42 electrons in a three-dimensional parabolic dot

N = 42 electrons have H = Σ½(pᵢ² + rᵢ²) + ΣV(rᵢⱼ) on ℝ³, in oscillator units, with V = 0.25/r for each of 861 pair distances r. This is Hooke's atom with ω = 16 in atomic units. E is the ground-state energy.

Bounds are rounded outwards (lower ones down, upper ones up), and the constants in the Onsager bound in the safe direction. Gaps come from the printed numbers.

Filling shells gives 2 × 1.5 + 6 × 2.5 + 12 × 3.5 + 20 × 4.5 + 2 × 5.5 = 161 for V = 0, of which 159.5 is internal. Keeping fractions x of the internal kinetic energy and y of the trap leaves 159.5√(xy).

Tangent: convexity in r² gives 1/r ≥ 3/(2 × 3.1) − r²/(2 × 3.1³). Over 861 pairs that uses 42 × 0.25/3.1³ = 0.35246 of the trap, so E ≥ 1.5 + 159.5√0.64754 + 322.875/3.1, at least 234.00.

Pairs: give them 0.05 of the kinetic energy and 0.38 of the trap, as 0.1p²/42 + 0.38r²/84 + 0.25/r each. Its levels are certified to be at least 0.1297 if even and 0.1303 if odd, and the Young diagram [2²¹] allows the most even pairs, (861 − 399)/2 = 231. So E ≥ 1.5 + 159.5√(0.95 × 0.62) + 231 × 0.1297 + 630 × 0.1303 ≥ 235.96. Giving them everything, as Hall and Post do, yields 198.55.

Onsager: centre a countercharge 42 on the centre of mass, ρ = 0, filling a ball of radius 3. Its potential is at least 63(1 − ρ²/27)/3, and its self-energy is 1058.4/3. Spreading each electron in a ball of radius 3/∛42 costs at most 0.9∛42/3. As field energy is positive, ΣV + 0.38889 × ½Σρᵢ² ≥ 0.25 × (529.200 − 43.798) up to rounding, so E ≥ 1.5 + 159.5√0.61111 + 121.350, at least 247.53.

From above, average the C(30, 2) determinants of least quanta at internal frequency Ω. By relative quanta q, with 1/r in units of √(Ω/2π):
q | pairs | ⟨1/r⟩ | product
0 | 214473/3712 | 2 | 115.557
1 | 127953/464 | 4/3 | 367.681
2 | 93849/928 | 7/6 | 117.985
3 | 29715/116 | 1 | 256.164
4 | 110355/1856 | 11/12 | 54.504
5 | 43953/464 | 5/6 | 78.939
6 | 11025/928 | 25/32 | 9.282
7 | 945/232 | 35/48 | 2.970
8 | 105/3712 | 133/192 | 0.020
The sum is 1003.102, so the energy is 1.5 + 79.75(Ω + 1/Ω) + 100.045√Ω, and Ω = 0.76 gives E ≤ 254.27.

Relative to the shift 254.27 − 161, the gaps are 22% for the tangent, 20% for pairs and 7.2% for Onsager, so 247.53 ≤ E ≤ 254.27.

For other N:
N | free | tangent point | tangent bound | radius | Onsager | Ω | upper
21 | 64.5 | 2.7 | 84.61 | 2.6 | 87.40 | 0.82 | 90.16
41 | 155.5 | 3.1 | 225.41 | 2.95 | 238.29 | 0.76 | 244.79
43 | 166.5 | 3.1 | 242.64 | 3 | 256.88 | 0.76 | 263.83
84 | 406 | 3.6 | 664.58 | 3.45 | 720.42 | 0.69 | 736.78